A moment bootstrap for the Hubbard model on the zigzag ladder at n = 3/8

Spin-½ electrons move on an infinite one-dimensional lattice. The bonds are of two types:
  α (first neighbours): j–(j+1)
  β (second neighbours): j–(j+2)
Each site has four bonds.

  H = −Σ_bonds t T_ij + Σ_sites U d_i,

with T_ij = Σ_σ (c†_iσ c_jσ + h.c.), n_i = n_i↑ + n_i↓ and d_i = n_i↑ n_i↓. Here t = 1 and U = 4. There are n = 3/8 electrons per site, and e is the ground-state energy per site. Which families of operators raise the lower bound on e most?

Bounds on e are rounded outwards (lower ones down, upper ones up), and a tiny safety margin can shift even round values. Gaps and percentages come from the rounded bounds.

For any operators O_a, the matrix ⟨O_a† O_b⟩ is positive semidefinite. The expectation values (moments) of a ground state averaged over the symmetries of H obey this. So the least energy of all symmetric moments that do, and that have the given density, is a lower bound, which a sum of squares certifies. The equation of motion
  [c_2↑, H] = −[c_0↑ + c_1↑ + c_3↑ + c_4↑] + 4 n_2↓ c_2↑
suggests which O to try.

Positive density matrices on single bonds, kept throughout, give e ≥ −1.50001. At that optimum the amplitudes g = ⟨c†_i↑ c_j↑⟩ around a site have Σg² = 4 × 0.188² ≈ 0.141, within Pauli's limit ⟨n↑⟩(1 − ⟨n↑⟩) = 0.1875 × 0.8125 ≈ 0.152. Operators are taken from windows: those of radius 0 to 3, counted in bonds, around the site 0 hold 1, 5, 9 and 13 sites. Taking as O every c_i and c†_i in the largest window gives −1.31908. That optimum has Σg² = 2 × 0.1782² + 2 × 0.1516² ≈ 0.109. The site is empty, spin up, spin down or doubly occupied with probabilities 0.625, 0.1875, 0.1875 and 0, for which Cauchy–Schwarz allows 0.1875(√0.625 + √0)² ≈ 0.117. Adding b_iσ = (2n_i,−σ − 1)c_iσ gives −1.24838. With windows of radius 0, 1, 2 and 3 this bound is −1.50001, −1.44235, −1.27194 and −1.24838.

Upper bounds come from trial states. Uncorrelated sites, filled at random so as to minimize just the on-site terms, have energy 0. A Hartree–Fock state with no appreciable local spins and about equal densities on all sites gives e ≤ −1.15490. Matrix-product states of bond dimension 16, 40 and 100 give e ≤ −1.18828, −1.19346 and −1.19457. A gap is the distance from a lower bound to −1.19457, relative to the energy 1.19457 gained over the uncorrelated sites.

Each round now tries every remaining family and keeps the best. One-site operators fill the window of radius 2, and the others that of radius 1, which has 7 bonds. Here a pair i, j is a bond; a triple i, j, k is any three connected sites; l is two bonds from i; ñ_i = n_i − 1; S is the spin. Adjoints and all spin components are included. The 4-site ρ is the density matrix of the sites 0 1 2 3. A ground state also has ⟨[H, O]⟩ = 0, which is tried for number-conserving O of low degree whose equation needs no new moments. Trials above a size limit were skipped. Each entry is the rise of the rounded lower bound, in percent of the distance 0.05381 from −1.24838 to the upper bound, and 0 stands for anything under 0.05.
family | new moments at first | round 1 | round 2 | round 3 | round 4 | round 5 | round 6
{n_i, n_i², S_i, c†_i c_j} | 76 | 9.7 | 0.7 | 0.1 | 0 | 0 | 0
{c_i c_i, c_i c_j} | 32 | 0 | 0.1 | 0.1 | 0 | 0 | 0
ñ_i c_j | 75 | 28.6 | 2.1 | 2.2 | kept | kept | kept
S_i c_j | 87 | 34.6 | kept | kept | kept | kept | kept
c†_i c_j c_j | 79 | 3.9 | 2.0 | 1.6 | 1.2 | kept | kept
S_i S_j | 15 | 0 | 0 | 0 | 0 | 0 | 0
S_i b_j | 87 | 25.9 | 2.3 | 0.7 | 0.5 | 0.3 | not tried
c†_i c_j c_k | 440 | 30.6 | 7.1 | kept | kept | kept | kept
ñ_i c_l | 55 | 0 | 0 | 0.9 | 0.5 | 0.5 | 0.4
S_i c_l | 58 | 0.5 | 2.8 | 1.8 | 1.0 | 0.9 | kept
4-site ρ | 451 | 18.2 | 2.2 | 1.2 | 0.3 | 0.1 | 0.1
⟨[H, O]⟩ = 0 | 0 | no equations | no equations | 0.3 | 0.2 | 0.5 | 0.6
Once S_i c_j is in, the gain from S_i c_l grows from 0.5% to 2.8%. Once c†_i c_j c_k is in, the gain from ñ_i c_l grows from 0% to 0.9%. Most of what ñ_i c_j offered in round 1 is also supplied by S_i c_j. Most of what S_i b_j offered in round 1 is also supplied by S_i c_j.

In the ladder each row adds to those above it. The last columns are some uncertified means at one optimum. Sums and limits use their unrounded values.
added | moments | largest matrix | seconds for this solve alone | lower bound | gap | d_i | T_ij on α | T_ij on β | S_i·S_j on α | S_i·S_j on β | Σg² | its Cauchy–Schwarz limit
bonds only | 18 | 4 | <0.1 | −1.50001 | 26% | 0.000 | 0.750 | 0.750 | 0.000 | 0.000 | 0.141 | 0.117
c_i | 28 | 13 | <0.1 | −1.31908 | 10% | 0.000 | 0.713 | 0.606 | −0.002 | −0.011 | 0.109 | 0.117
b_i | 48 | 26 | <0.1 | −1.24838 | 4.5% | 0.007 | 0.702 | 0.573 | −0.027 | −0.076 | 0.103 | 0.139
S_i c_j | 135 | 40 | 0.1 | −1.22976 | 2.9% | 0.014 | 0.695 | 0.590 | −0.046 | −0.034 | 0.104 | 0.146
c†_i c_j c_k | 582 | 88 | 2 | −1.22596 | 2.6% | 0.015 | 0.696 | 0.590 | −0.047 | −0.033 | 0.104 | 0.147
ñ_i c_j | 636 | 102 | 3 | −1.22477 | 2.5% | 0.015 | 0.696 | 0.590 | −0.048 | −0.034 | 0.104 | 0.147
c†_i c_j c_j | 697 | 116 | 3 | −1.22415 | 2.5% | 0.016 | 0.696 | 0.591 | −0.048 | −0.034 | 0.104 | 0.147
S_i c_l | 741 | 122 | 3 | −1.22364 | 2.4% | 0.016 | 0.696 | 0.591 | −0.049 | −0.034 | 0.104 | 0.147
⟨[H, O]⟩ = 0 | 741 | 122 | 3 | −1.22331 | 2.4% | 0.016 | 0.697 | 0.592 | −0.049 | −0.035 | 0.105 | 0.148
all the others at once | 1358 | 142 | 5 | −1.22296 | 2.4% | 0.017 | 0.697 | 0.592 | −0.049 | −0.035 | 0.105 | 0.148

From the bound −1.22331 after round 6, leaving out c_i costs 0.06354; b_i costs 0.00416; c†_i c_j c_k costs 0.00252; ñ_i c_j costs 0.00084; c†_i c_j c_j costs 0.00083; S_i c_j costs 0.00070; S_i c_l costs 0.00055; ⟨[H, O]⟩ = 0 costs 0.00033.

The gap 0.02839 of the best bound splits among the terms of H by the difference of their uncertified means:
term | coefficient per site | mean in the bound | in the best trial state | part of the gap
d_i | 4 | 0.0165 | 0.0176 | 0.004
T_ij on α bonds | −1 | 0.6970 | 0.6903 | 0.007
T_ij on β bonds | −1 | 0.5920 | 0.5746 | 0.017

Result: −1.22296 ≤ e ≤ −1.19457, a gap of 2.4%. The best mean-field energy found, −1.15490, is too high by 0.03967 to 0.06806.